The O–F midpoint density in oxygen difluoride from density matrices under an energy cap

Oxygen difluoride, OF₂, lies in the yz plane, with z pointing from O along the bisector of its two equal bonds. It has O–F = 1.40 Å and ∠FOF = 104°. Ĥ is the Coulomb Hamiltonian of 12 electrons (14 more are frozen) in 8 orbitals: 5a₁² 3b₂² 1a₂² 4b₂² 6a₁² 2b₁² of Hartree–Fock (RHF) in cc-pVDZ, and the 2 virtual combinations closest to the STO-3G space. Its rounded integrals define a finite-basis problem, not the continuum one. Energies are in mEh, with totals counted from E(RHF) = −273.464 Eh. The Fock levels are 5a₁ −801 (74% on F), 3b₂ −799 (69% on F), 1a₂ −721 (100% on F), 4b₂ −677 (96% on F), 6a₁ −649 (65% on F), 2b₁ −578 (60% on O), 7a₁ 188 (51% on F) and 5b₂ 235 (59% on O). Percentages are uncertified weights of orbitals on sets of like atoms and, below, of vectors in excitations i → a of the RHF determinant (only the largest are listed).

ψ is the lowest of 100 ¹A₁ states (in C₂v), and A is the O–F midpoint density, the density of all electrons halfway between those nuclei, averaged over the 2 such bonds (in a₀⁻³). Operators are projected on these states. Enclose ⟨A⟩ in ψ by semidefinite programs over the 334 elements of the one- and two-electron density matrices, given the electron number N, the spin S and an upper bound U on the energy. Bounds are rounded outwards. Widths are taken from the printed bounds; other table entries, intermediate steps and diagnostics use unrounded values.

The one-electron matrix of A has the rounded eigenvalues 0 (×6), 0.0265, 0.0563, and the frozen electrons add 0.1414. Filling the unrounded ones from either end with 6 pairs gives A₋ = 0.141 ≤ A ≤ A₊ = 0.307. Shell by shell, RHF gives 0.14139 (frozen electrons) + 2×0.00748 (5a₁) + 2×0.04224 (3b₂) + 2×0.01285 (4b₂) + 2×0.01849 (6a₁) ≈ 0.3035. Every state has ⟨O†O⟩ ≥ 0 for O ~ aa (D), a†a† (Q) and a†a (G), and ⟨O†O + OO†⟩ ≥ 0 for aaa (T1) and a†aa (T2). For O ~ a†a that keep its spin and spatial symmetry, the eigenstate ψ also obeys 6 Brillouin equations ⟨[Ĥ, O]⟩ = 0 (B) and, being the lowest, stability, ⟨[O†, [Ĥ, O]]⟩ ≥ 0 (St). So ⟨A⟩ lies between the extremes of A over all density matrices that pass these tests and have ⟨Ĥ⟩ ≤ U; no gap is needed. With U = −103.36, from full CI, verified dual solutions give these intervals, whose widths are in units of 0.00583, the distance from RHF's 0.30350 to the uncertified true 0.29767:
conditions | largest block | seconds | energy ≥ | ⟨A⟩ | width
D and occupations ≤ 2 | 14 | 0.15 | −13076 | [0.141, 0.307] | 28
DQ | 14 | 0.24 | −244 | [0.265, 0.306] | 7.0
DQG | 20 | 0.58 | −106.2 | [0.2949, 0.2998] | 0.84
DQG + B | 20 | 0.58 | −106.2 | [0.2951, 0.2995] | 0.75
DQG + T1 + T2 | 144 | 19 | −103.52 | [0.2971, 0.2982] | 0.19
DQG + T1 + T2 + B | 144 | 19 | −103.52 | [0.29716, 0.29814] | 0.17

B removes 10% of the DQG width. It cannot raise the energy bound, since the relaxed set is closed under orbital rotations. T1 and T2 take the distance from that bound to U from 2.84 to 0.16, for which a square-root law predicts a width of 0.0049×√(0.16/2.84) ≈ 0.0012; it is 0.0011. Keeping occupations between 0 and 2, DQG + B gives [0.2945, 0.2998] without D, [0.289, 0.303] without Q and [0.266, 0.304] without G.

On states of this N and S, with the squares O†O sorted by O's spin, the DQG certificates read, with rounded multipliers, A − 0.2949 ⪰ 0.000479(U − Ĥ) + squares, whose mean in ψ includes 58% from singlet G, 19% from singlet Q and 8.5% from triplet G; and 0.2998 − A ⪰ 0.000364(U − Ĥ) + squares, whose mean in ψ includes 53% from singlet G, 16% from singlet Q and 12% from singlet D. DQG's extreme one-electron density matrices (uncertified) differ most in:
element | of A | at the minimum | in ψ | at the maximum
7a₁ | 0.0005 | 0.121 | 0.088 | 0.071
5b₂ | 0.0012 | 0.114 | 0.085 | 0.069
3b₂–5b₂ | 0.0072 | 0.038 | 0.053 | 0.076
4b₂–5b₂ | 0.004 | −0.042 | −0.021 | −0.006
The minimum has |⟨[Ĥ, O]⟩| = 51 for the rotation of 3b₂ into 5b₂, and a violated doublet T2 condition, led by a†(5b₂) a(7a₁) a(5b₂). The maximum has |⟨[Ĥ, O]⟩| = 58 for the rotation of 3b₂ into 5b₂, and a violated doublet T2 condition, led by a†(6a₁) a(3b₂) a(7a₁).

Looser caps give these intervals, beside the extremes over genuine states under the same cap:
cap U | all ¹A₁ states (uncertified) | DQG | DQG + B | DQG + B + St
none | – | [0.141, 0.307] | [0.153, 0.307] | [0.213, 0.307]
0 (RHF) | [0.277, 0.306] | [0.276, 0.307] | [0.277, 0.304] | [0.277, 0.304]
−98.4 (CISD) | [0.2943, 0.3005] | [0.2930, 0.3010] | [0.2933, 0.3006] | [0.2933, 0.3006]
−103.36 (full CI) | [0.29759, 0.29776] | [0.2949, 0.2998] | [0.2951, 0.2995] | [0.2951, 0.2995]

With no cap, B and St leave 57% of DQG's interval, and B alone 93%. The RHF value, 0.303504, is first excluded by DQG, and DQG + T1 + T2 + B proves that correlation in this space lowers ⟨A⟩ by 0.00536 to 0.00635 a₀⁻³.